Weighted clusters for the transverse-field Ising ferromagnet on a bond-depleted body-centred cubic lattice, J = (−1, −1, −1, −1), h = 3

Spins 1/2 with Pauli matrices X, Y, Z sit on an infinite body-centred cubic lattice with 1/3 of its bonds removed. Its 3D cell has six sites (A, B1, B2, C1, C2, D), and D(1,1,0) is D shifted by (1,1,0) cells. Each cell's 16 bonds form four symmetry classes:
class 1, J₁ = −1: C1–D, C1–D(1,1,0), C2–D, C2–D(−1,1,0) (making sheets)
class 2, J₂ = −1: B1–C1, B1–C1(−1,1,0), B2–C2(−1,0,−1), B2–C2(0,1,−1) (making chains)
class 3, J₃ = −1: A–B1, A–B1(−1,1,0), A–B2, A–B2(1,1,0) (making sheets)
class 4, J₄ = −1: A–B1(−1,0,0), A–B1(0,1,0), A–B2(1,0,0), A–B2(0,1,0) (making sheets)
H = Σ J ZᵢZⱼ − h Σ Xᵢ counts each bond once, with h = 3. Bound the ground-state energy per site, e.

Bounds are rounded outwards (lower ones down, upper ones up). Gaps and percentages come from the printed numbers.

Let z₁, z₂, z₃, z₄ be the means of ⟨ZZ⟩ over each class and x(A), x(B), x(C), x(D) those of ⟨X⟩ over each letter's sites. Then e = −(2/3)z₁ − (2/3)z₂ − (2/3)z₃ − (2/3)z₄ − 0.5 x(A) − x(B) − x(C) − 0.5 x(D). A site's X term anticommutes with its half of its bonds, of norm 4 at an A site, 3 at a B site, 2 at a C site and 2 at a D site. Their squares add, so e ≥ −(1/6)√(3² + 4²) − (1/3)√(3² + 3²) − (1/3)√(3² + 2²) − (1/6)√(3² + 2²) ≥ −4.0504.

Any state bounds e from above. These repeat a unit along the given cell vectors, perhaps with commuting or disjoint gates on top, so that interval arithmetic can evaluate them on the infinite lattice.
optimized unit | repeated by | e ≤
six unentangled spins | (1,0,0) (0,1,0) (0,0,1) | −3.5611
six spins with 16 commuting gates exp(−iθSᶻSᶻ), one a bond, in local axes | (1,0,0) (0,1,0) (0,0,1) | −3.5807
one 16-site and one 8-site cluster | (2,1,0) (1,0,1) (0,2,0) | −3.5708
one 16-site and one 8-site cluster joined by six 4-site gates | (2,1,0) (1,0,1) (0,2,0) | −3.5776

For Anderson's cluster bound, spread one cell's total couplings, −4 for z₁, −4 for z₂, −4 for z₃, −4 for z₄, −3 for x(A), −6 for x(B), −6 for x(C) and −3 for x(D), over the matching terms in a cluster, to make an operator W. Averaged over its symmetry copies, ⟨W⟩ = 6e in the ground state, so e ≥ λ/6 for its lowest eigenvalue λ. The weights can be tuned, and other terms added with weights that cancel over equivalent places, since neither changes that average. These are four of 28 clusters tried with tuned weights, each the best trade-off of bound and simplicity in its size range, except III, picked as a weaker contrast:
I, a class-2 bond with seven of its eight neighbours: B1, C1, A(1,−1,0), B1(1,−1,0), A, A(1,0,0), A(0,−1,0), D, D(1,1,0)
II, B1 with its six neighbours and four further sites: B1, A, A(1,−1,0), A(1,0,0), A(0,−1,0), C1, C1(−1,1,0), D, D(1,1,0), D(−1,1,0), D(0,2,0)
III, C1 with its four neighbours and six further sites: C1, B1, B1(1,−1,0), D, D(1,1,0), A(1,0,0), A(0,−1,0), A(2,−1,0), A(1,−2,0), B2(1,0,0), B2(2,−1,0)
IV, B1 with its six neighbours and five further sites: B1, A, A(1,−1,0), B2(1,0,0), A(1,0,0), A(0,−1,0), C1, C1(−1,1,0), D, D(1,1,0), D(−1,1,0), D(0,2,0)

The table has certified lower bounds on e, with the number of free weights in brackets. The gap is from a row's best bound to the best trial state's energy, relative to that energy's magnitude, 3.5807.
cluster | sites | bonds by class | equal weights | tuned weights | added pair terms | added three-site terms | gap | seconds
I | 9 | 2+2+3+2 | −3.6720 | −3.6103 (6) | −3.6092 (21) | −3.6091 (74) | 0.79% | 2
II | 11 | 4+2+2+2 | −3.6074 | −3.6074 (1) | −3.6037 (7) | −3.6037 (14) | 0.64% | 1
III | 11 | 2+2+4+4 | −3.6358 | −3.6261 (1) | −3.6158 (4) | −3.6158 (6) | 0.98% | 2
IV | 12 | 4+2+4+4 | −3.6211 | −3.6044 (4) | −3.6005 (14) | not run | 0.55% | 4
On IV, tuned weights close 41% of the gap from −3.6211 and added pair terms 9.7%.

Number the sites of I from 1 to 9. Each row's terms share its weight evenly.
for | terms | equal weight | mean in a ground state of that W | tuned weight
z₁ | 2–8, 2–9 | −4 | 0.449 | −4
z₂ | 1–2 | −2 | 0.540 | −3
z₂ | 2–4 | −2 | 0.438 | −1
z₃ | 1–3 | −4/3 | 0.801 | −2
z₃ | 1–5 | −4/3 | 0.744 | −1.8
z₃ | 3–4 | −4/3 | 0.557 | −0.2
z₄ | 1–6, 1–7 | −4 | 0.816 | −4
x(A) | 3 | −0.75 | 0.461 | −0.8
x(A) | 5 | −0.75 | 0.588 | −0.7
x(A) | 6, 7 | −1.5 | 0.461 | −1.5
x(B) | 1 | −3 | 0.431 | −5.6
x(B) | 4 | −3 | 0.798 | −0.4
x(C) | 2 | −6 | 0.764 | −6
x(D) | 8, 9 | −3 | 0.822 | −3
Equal weights let x(B) be 0.431 on site 1 but 0.798 on the equivalent site 4. Tuning gives these two terms the weights −5.6 and −0.40, and both means become 0.564 in a mixture of the tuned W's lowest states. With these rounded weights, interval Cholesky factorization proves W ≥ −21.6622, so e ≥ −3.6104. The table's −3.6103 comes from a separate certificate, with the weights tuned to seven decimals.

That optimum still tells apart operators that the lattice makes equivalent. Added terms equalize the set below, the best of up to four tried, using one of the 15 further free weights.
added terms | mean beforehand | weight
Z₁Z₈, Z₁Z₉ | 0.480 | −0.43
Z₄Z₈, Z₄Z₉ | 0.503 | 0.43
The 14 earlier weights are now −4, −2.78, −1.22, −1.99, −1.95, −0.06, −4, −0.77, −0.73, −1.5, −5.75, −0.25, −6, −3. With this rounding, W ≥ −21.6566, so e ≥ −3.6095, a gain of 0.0009. The table's −3.6092 comes from a separate certificate, with all 21 free weights tuned to seven decimals.

The best lower bound is the table's entry for IV with added pair terms, whose certificate isn't printed. So −3.6005 ≤ e ≤ −3.5807, which is 0.0196 to 0.0394 below the unentangled state's −3.5611. Quantum Monte Carlo on 1536 sites at temperature 1/10 gives an uncertified −3.5831 ± 0.0009.
uncertified mean | optimum of cluster IV | best trial state | difference × coefficient in e
z₁ | 0.4685 | 0.4817 | −0.0088
z₂ | 0.5614 | 0.5967 | −0.0235
z₃ | 0.7450 | 0.7764 | −0.0209
z₄ | 0.7450 | 0.7764 | −0.0209
x(A) | 0.4656 | 0.4119 | 0.0269
x(B) | 0.5503 | 0.5241 | 0.0262
x(C) | 0.7416 | 0.7205 | 0.0211
x(D) | 0.7919 | 0.7521 | 0.0199
The last column adds up to 0.0200, which differs from cluster IV's gap of 0.0198 owing to rounding.

Retuning cluster II, without added terms, at other values of h gives these bounds, beside some of its uncertified means:
h | e ≥ | x(A) | x(B) | x(C) | x(D)
0 | −2.6667 | 0.00 | 0.00 | 0.00 | 0.00
1 | −2.7679 | 0.13 | 0.17 | 0.25 | 0.26
2 | −3.0765 | 0.27 | 0.35 | 0.50 | 0.53
4 | −4.3649 | 0.78 | 0.77 | 0.90 | 0.95
5 | −5.2583 | 0.92 | 0.88 | 0.95 | 0.98
7 | −7.1678 | 0.98 | 0.95 | 0.98 | 0.99
Used as a trial state at another h, the original ground state has energy e + (−(1/6)x(A) − (1/3)x(B) − (1/3)x(C) − (1/6)x(D))(h − 3), which can't be below that row's bound. Since e ≤ −3.5807, h = 4 gives (1/6)x(A) + (1/3)x(B) + (1/3)x(C) + (1/6)x(D) ≤ (−4.3649 + 3.5807)/(−1) ≤ 0.785 and h = 2 gives (1/6)x(A) + (1/3)x(B) + (1/3)x(C) + (1/6)x(D) ≥ (−3.0765 + 3.5807)/1 ≥ 0.504.